Cutting a C₁₃H₁₃ cation with one hexagon into fragments: lower bounds in the Hubbard model

The neutral parent is C₁₃H₁₃, with the SMILES [CH2]c1ccc(C=C(C=C)C=C)cc1. Its 13 carbons, numbered in that order, have one π orbital each, and the 13 bonds are 1–2–…–9, 10–11, 12–13, 2–13, 5–12 and 7–10. The Hamiltonian is H = −t Σ hᵢⱼ + U Σ nᵢ↑nᵢ↓, where hᵢⱼ = Σσ (c†ᵢσ cⱼσ + h.c.) hops along a bond. Here t = 1 and U = 4, so energies are in units of t.

We bound E₀, the lowest energy of this finite lattice model with 12 π electrons, using interacting pieces of at most six atoms.

Bounds are rounded outwards (lower ones down, upper ones up), unless marked “about”. Gaps and percentages come from the printed numbers.

From above, the best determinant found, which breaks spin symmetry with |n↑ − n↓| up to 0.88, gives −6.891 and a matrix-product state of bond dimension 200 gives E₀ ≤ −8.733, with a hopping energy of −13.1. For a lower bound, put xᵢ = nᵢ − 1 and qᵢ = xᵢ²/2. Since Σxᵢ = −1, the on-site terms equal 4Σqᵢ − 2, and any multiple μ(Σxᵢ + 1) can be subtracted. If H is cut into pieces, E₀ is at least the sum of their lowest eigenvalues, each taken over all electron numbers N and spins S (Anderson's bound).

Start with the bonds. Each term is shared equally among those of the 13 pieces that contain it. Here μ = −1.8, which leaves a constant of −0.2. Like pieces share a row.

piece | how many | N, S | energy ≥
−h₁₂ + 4q₁ + (4/3)q₂ + 1.8x₁ + 0.6x₂ | 1 | 2, 0 | −1.160
−h₂₃ + (4/3)q₂ + 2q₃ + 0.6x₂ + 0.9x₃ | 8 | 2, 0 | −1.343
−h₃₄ + 2(q₃ + q₄) + 0.9(x₃ + x₄) | 2 | 2, 0 | −1.237
−h₈₉ + 2q₈ + 4q₉ + 0.9x₈ + 1.8x₉ | 2 | 2, 0 | −1.042

So E₀ ≥ −0.2 − 1.160 − 8×1.343 − 2×1.237 − 2×1.042 = −16.662. The pieces' ground states disagree: ⟨q₈⟩ is 0.111 in {8, 9} but 0.156 in {7, 8} (the symmetry-averaged trial state has 0.113). Moving a little of a term to the piece where it contributes the higher energy raises the sum.

The next table tunes the shares, then adds a free-electron piece that spans the whole graph (its minimum is −Σ|one-electron levels|), and then lets overlapping pieces trade terms Sᵢ·Sⱼ, xᵢxⱼ and longer hops that cancel in the sum. Each entry has its own tuned μ. A piece that lies inside a larger one is dropped. A linking piece is a bond that those rings miss, with its neighbours if that makes at most six.

pieces | how many | atoms in each | equal | tuned | free piece | trades | gap/hopping energy | seconds
bonds | 13 | 2 | −16.47 | −16.39 | −13.02 | −13.02 | 33% | 0.8
stars (an atom and its neighbours) | 10 | 3–4 | −10.90 | −10.13 | −10.13 | −10.07 | 10% | 1.5
connected triples | 16 | 3 | −11.93 | −11.09 | −10.92 | −10.73 | 15% | 1.7
hexagons with linking pieces | 6 | 4–6 | −10.69 | −9.53 | −9.53 | −9.37 | 4.9% | 5.3
connected sets of four | 21 | 4 | −11.39 | −9.92 | −9.92 | −9.70 | 7.4% | 4.5
bonds with all their neighbours | 10 | 4–5 | −10.79 | −9.57 | −9.57 | −9.35 | 4.7% | 4.6

For the bonds with all their neighbours, the three steps remove 59%, 0% and 11% of the equal shares' gap. Without the free piece, the tuned bonds do worse than simply dropping U, which gives about −16.20.

Here is a whole certificate on the hexagons with linking pieces, with the shares from the column “tuned” rounded. Here μ = −1.05, which leaves a constant of −0.95. One piece is left with no terms. Copies are images under the symmetries of H. A piece's slack is its mean in the symmetry-averaged trial state less its bound.

piece | copies | N, S | energy ≥ | slack
−h₁₂ − 0.45(h₂₃ + h₂,₁₃) + 4q₁ + 2.9q₂ + 0.3(q₃ + q₁₃) + 1.05x₁ + 0.7x₂ + 0.1(x₃ + x₁₃) | 1 | 4, 1 | −1.259 | 0.105
−0.55(h₂₃ + h₂,₁₃ + h₄₅ + h₅,₁₂) − (h₃₄ + h₁₂,₁₃) + 1.1(q₂ + q₅) + 3.7(q₃ + q₁₃) + 3.5(q₄ + q₁₂) + 0.35x₂ + 0.95(x₃ + x₄ + x₁₂ + x₁₃) + 0.4x₅ | 1 | 6, 0 | −2.732 | 0.228
−0.45(h₄₅ + h₅,₁₂) − h₅₆ − 0.4h₆₇ + 0.5(q₄ + q₁₂) + 2.9(q₅ + q₆) + 0.4q₇ + 0.1(x₄ + x₁₂) + 0.65x₅ + 0.75x₆ + 0.15x₇ | 1 | 5, 1/2 | −1.591 | 0.273
−0.3h₆₇ − 0.8h₇₈ − 0.2h₇,₁₀ − h₈₉ + 0.55q₆ + 1.8q₇ + 3.65q₈ + 4q₉ + 0.35q₁₀ + 0.15x₆ + 0.45x₇ + x₈ + 1.05x₉ + 0.05x₁₀ | 2 | 5, 1/2 | −1.512 | 0.108

So E₀ ≥ −0.95 − 1.259 − 2.732 − 1.591 − 2×1.512 = −9.556. The slacks of all copies add up to 0.822, which is this certificate's gap up to rounding, and 33% of that lies in the piece on {4, 5, 6, 7, 12}. The best entry in the table of all the cuts gives −9.35 ≤ E₀ ≤ −8.733.